Spin-3/2 Ising model on the square-kagome lattice, with J₁, J₂, J₃ and D

The infinite square-kagome lattice has sites (−1,−1), (1,−1), (−1,1), (1,1) of type A and (3,0), (0,3) of type B, repeated with periods (6,0) and (0,6), with metric R² = x² + y². Each site has a doubled spin S = ±1 or ±3, and H = Σ J SᵢSⱼ + Σ D Sᵢ², counting each pair once, with couplings labelled by symmetry class.

class | R² | example | pairs per site
1 | 4 | (−1,1) to (1,1), A–A | 2/3
2 | 5 | (1,1) to (3,0), A–B | 4/3
3 | 8 | (−1,−1) to (1,1), A–A | 1/3

Bound the ground-state energy per site, E₀, for (J₁, J₂, J₃, D) = (20, 17, 15, −4), (5, −3, 3, 2), (5, 3, 3, 2) and (4, 3, 2, 2).

With spatial averages Q = ⟨S²⟩ and C = ⟨SᵢSⱼ⟩, the energy per site is E = (2/3)J₁C₁ + (4/3)J₂C₂ + (1/3)J₃C₃ + (2/3)DQ_A + (1/3)DQ_B. An inequality that holds in every state of a small cluster can be averaged over all the cluster's symmetry images. That makes it a linear constraint on these moments in any configuration, periodic or not. Below, a, b, c, … are the values on a cluster's sites, in order, and brackets give the classes of their pairs. Each step adds a constraint that the last optimum violates, and minimizes E again. The steps were picked from a wider search, with the final certificate known.

For (20, 17, 15, −4), E = −(8/3)Q_A − (4/3)Q_B + (40/3)C₁ + (68/3)C₂ + 5C₃. Term by term, E ≥ −405 at the moments (Q_A, Q_B, C₁, C₂, C₃) = (9, 9, −9, −9, −9).
On the triangle a (1,−1), b (3,0), c (1,1) [types ABA; ac in class 1; ab, bc in 2], ⟨(a+b+c)²⟩ = 2Q_A + Q_B + 2C₁ + 4C₂ ≥ 1, as the sum is odd, so L₁ = −1 + 2Q_A + Q_B + 2C₁ + 4C₂ ≥ 0. It was −28 at the last optimum; now linear programming gives E ≥ −739/3 at (9, 9, −9, −2, −9).
On the right triangle a (1,−1), b (−1,1), c (1,1) [types AAA; ac, bc in 1; ab in 3], (3a+3b+c)² ≥ 1 gives L₂ = −1 + 19Q_A + 12C₁ + 18C₃ ≥ 0. It was −100; now E ≥ −689/3 at (9, 9, −2/3, −37/6, −9).
On the sites of L₁, (2a+3b+2c)² ≥ 1 gives L₃ = −1 + 8Q_A + 9Q_B + 8C₁ + 24C₂ ≥ 0. It was −4/3; now E ≥ −2063/9 at (9, 9, −1, −6, −79/9).
On the sites of L₁, ab + ac + bc ≥ −9 in all 4³ states, so L₄ = 9 + C₁ + 2C₂ ≥ 0. It was −4; now E ≥ −553/3 at (9, 9, −2/3, −25/6, −9).
On the square a (−1,−1), b (1,−1), c (−1,1), d (1,1) [types AAAA; ab, ac, bd, cd in 1; ad, bc in 3], ⟨(a+b+c+d)²⟩ = 4Q_A + 8C₁ + 4C₃, so L₅ = Q_A + 2C₁ + C₃ ≥ 0. It was −4/3; now E ≥ −183 at (9, 9, 0, −9/2, −9).
The certificate is E + 183 = (34/3)L₄ + L₅ + (11/3)(9 − Q_A) + (4/3)(9 − Q_B) + 4(9 + C₃), in which no term is negative. From above, a search of periodic cells suggests S = −3 at (0,−3), (−1,1), (1,1), (−1,5), (1,5); otherwise S = +3, with periods (6,6), (6,−6) (12-site cell). Per cell SᵢSⱼ sums to 0 over 8, −72 over 16 and −36 over 4 pairs, which matches the optimum, so E₀ = −183.
Relative to the ordering energy (a uniformly random configuration’s energy minus this one’s), −20 + 183 = 163, the gap went 136%, 39%, 29%, 28%, 0.82%, 0, and dropping one constraint reopens it to 25% (L₄) or 0.82% (L₅). In this structure (3,0) and (3,6) and their periodic copies can each change at no cost, and no two share a term, so the residual entropy is at least (1/6) ln 2 per site.

For (5, −3, 3, 2), E = (4/3)Q_A + (2/3)Q_B + (10/3)C₁ − 4C₂ + C₃. With L₁ to L₅, E ≥ −133/3 at (9, 1, −9, 9, 9).
On (3,0), (1,1) [types BA; in class 2], L₆ = ⟨(b−a)²⟩ = Q_A + Q_B − 2C₂ ≥ 0. It was −8; now E ≥ −39 at (9, 9, −9, 9, 9).
On the sites of L₁, (a−b+c)² ≥ 1 gives L₇ = −1 + 2Q_A + Q_B + 2C₁ − 4C₂ ≥ 0. It was −28; now E ≥ −17 at (9, 9, 0, 13/2, −9).
On the sites of L₁, −ab + ac − bc ≥ −9 in all 4³ states, so L₈ = 9 + C₁ − 2C₂ ≥ 0. It was −4; now E ≥ −43/3 at (9, 1, 0, 9/2, −9).
On the sites of L₁, 3a² + 9b² + 3c² − 12ab + 8ac − 12bc ≥ −9 in all 4³ states, so L₉ = 9 + 6Q_A + 9Q_B + 8C₁ − 24C₂ ≥ 0. It was −36; now E ≥ −4111/351 at (109/13, 649/117, 4/13, 121/26, −9).
On (−1,−1), (1,1) [types AA; in class 3], ⟨(a+b)²⟩ = 2Q_A + 2C₃, so L₁₀ = Q_A + C₃ ≥ 0. It was −8/13; now E ≥ −35/3 at (9, 5, 0, 9/2, −9).
The certificate is E + 35/3 = (22/27)L₅ + (10/9)L₈ + (2/27)L₉ + (5/27)L₁₀ + (1/9)(9 − Q_A). Take S = −1 at (0,−3), (0,3); S = −3 at (1,−1), (3,0), (1,1), (5,1), (−1,5); otherwise S = +3, with periods (6,6), (6,−6) (12-site cell). Per cell SᵢSⱼ sums to 0 over 8, 72 over 16 and −36 over 4 pairs, which matches the optimum, so E₀ = −35/3.
Relative to the ordering energy, 10 + 35/3 = 65/3, the gap went 151%, 126%, 25%, 12%, 0.21%, 0, and dropping one constraint reopens it to 42% (L₅), 15% (L₈), 12% (L₉) or 0.21% (L₁₀). As C₁ = (1/2)L₅ − (1/2)L₁₀, any configuration within ε of E₀ has −(27/10)ε ≤ C₁ ≤ (27/44)ε.

For (5, 3, 3, 2), E = (4/3)Q_A + (2/3)Q_B + (10/3)C₁ + 4C₂ + C₃. With L₁ to L₁₀, E ≥ −331/27 at (9, 37/9, 0, −9/2, −9).
On the sites of L₁, 3a² + 9b² + 3c² + 12ab + 8ac + 12bc ≥ −9 in all 4³ states, so L₁₁ = 9 + 6Q_A + 9Q_B + 8C₁ + 24C₂ ≥ 0. It was −8; now E ≥ −35/3 at (9, 5, 0, −9/2, −9).
The certificate is E + 35/3 = (10/9)L₄ + (22/27)L₅ + (5/27)L₁₀ + (2/27)L₁₁ + (1/9)(9 − Q_A). Take S = +1 at (−3,0), (3,0); S = −3 at (0,−3), (−1,1), (1,1), (−1,5), (1,5); otherwise S = +3, with periods (6,6), (6,−6) (12-site cell). Per cell SᵢSⱼ sums to 0 over 8, −72 over 16 and −36 over 4 pairs, which matches the optimum, so E₀ = −35/3.
Relative to the ordering energy, 10 + 35/3 = 65/3, the gap went 2.7%, 0, and dropping one constraint reopens it to 15% (L₄), 42% (L₅), 0.21% (L₁₀) or 2.7% (L₁₁). For general couplings the multipliers are (6J₂ − 4D)/9 on L₄, (9J₁ − 9J₂ + 2D)/27 on L₅, (9J₂ + 9J₃ − 9J₁ − 2D)/27 on L₁₀, D/27 on L₁₁ and (3J₃ − 4D)/9 on (9 − Q_A). Varying J₂ alone, the proof holds for 22/9 ≤ J₂ ≤ 49/9. Below 22/9 the structure is beaten by S = −1 at (3,0); S = +1 at (0,3); S = −3 at (−1,−1), (1,1); otherwise S = +3, with periods (6,0), (0,6) (6-site cell), with moments (9, 1, −9, 0, 9).

For (4, 3, 2, 2), E = (4/3)Q_A + (2/3)Q_B + (8/3)C₁ + 4C₂ + (2/3)C₃. With L₁ to L₁₁, E ≥ −28/3 at (6, 7, 0, −9/2, −6).
On a cluster of 6 sites, optimized weights (not listed), checked on all 4⁶ states, give L₁₂ = 72 + 35Q_A + 18Q_B + 62C₁ + 72C₂ + 17C₃ ≥ 0. It was −18; now E ≥ −53/6 at (93/16, 59/8, 9/16, −153/32, −93/16).
On a (1,−1), b (3,0), c (−1,1), d (1,1), e (0,3) [types ABAAB], add these lines, whose means follow the arrows:
  3(a² + c² + d²) → 9Q_A
  3(b² + e²) → 6Q_B
  5(ad + cd) → 10C₁
  6(ab + bd + ce + de) → 24C₂
  3ac → 3C₃
Over 4⁵ states the least sum is −24, so L₁₃ = 24 + 9Q_A + 6Q_B + 10C₁ + 24C₂ + 3C₃ ≥ 0. It was −6; now E ≥ −26/3 at (5, 9, 0, −9/2, −5).
The certificate is E + 26/3 = (2/3)L₄ + (2/9)L₅ + (1/72)L₁₂ + (5/72)L₁₃. Take S = +1 at (−3,0), (3,0); S = −3 at (0,−3), (−1,1), (1,1), (−1,5), (1,5); otherwise S = +3, with periods (6,6), (6,−6) (12-site cell). Per cell SᵢSⱼ sums to 0 over 8, −72 over 16 and −36 over 4 pairs, and the moments are (9, 5, 0, −9/2, −9), so E₀ = −26/3.
Relative to the ordering energy, 10 + 26/3 = 56/3, the gap went 3.6%, 0.89%, 0, and dropping one constraint reopens it to 9.3% (L₄), 1.2% (L₁₂) or 0.89% (L₁₃). Dropping just L₅ costs nothing. The simpler choice of S = −1 at (3,0); S = +1 at (0,3); S = −3 at (−1,−1), (1,1); otherwise S = +3, with periods (6,0), (0,6) (6-site cell) has moments (9, 1, −9, 0, 9), so the certificate's nonzero term is L₁₃ = 48, and it lies (5/72)·48 = 10/3 above the lower bound.

The searches whose results were kept took 0.3 s.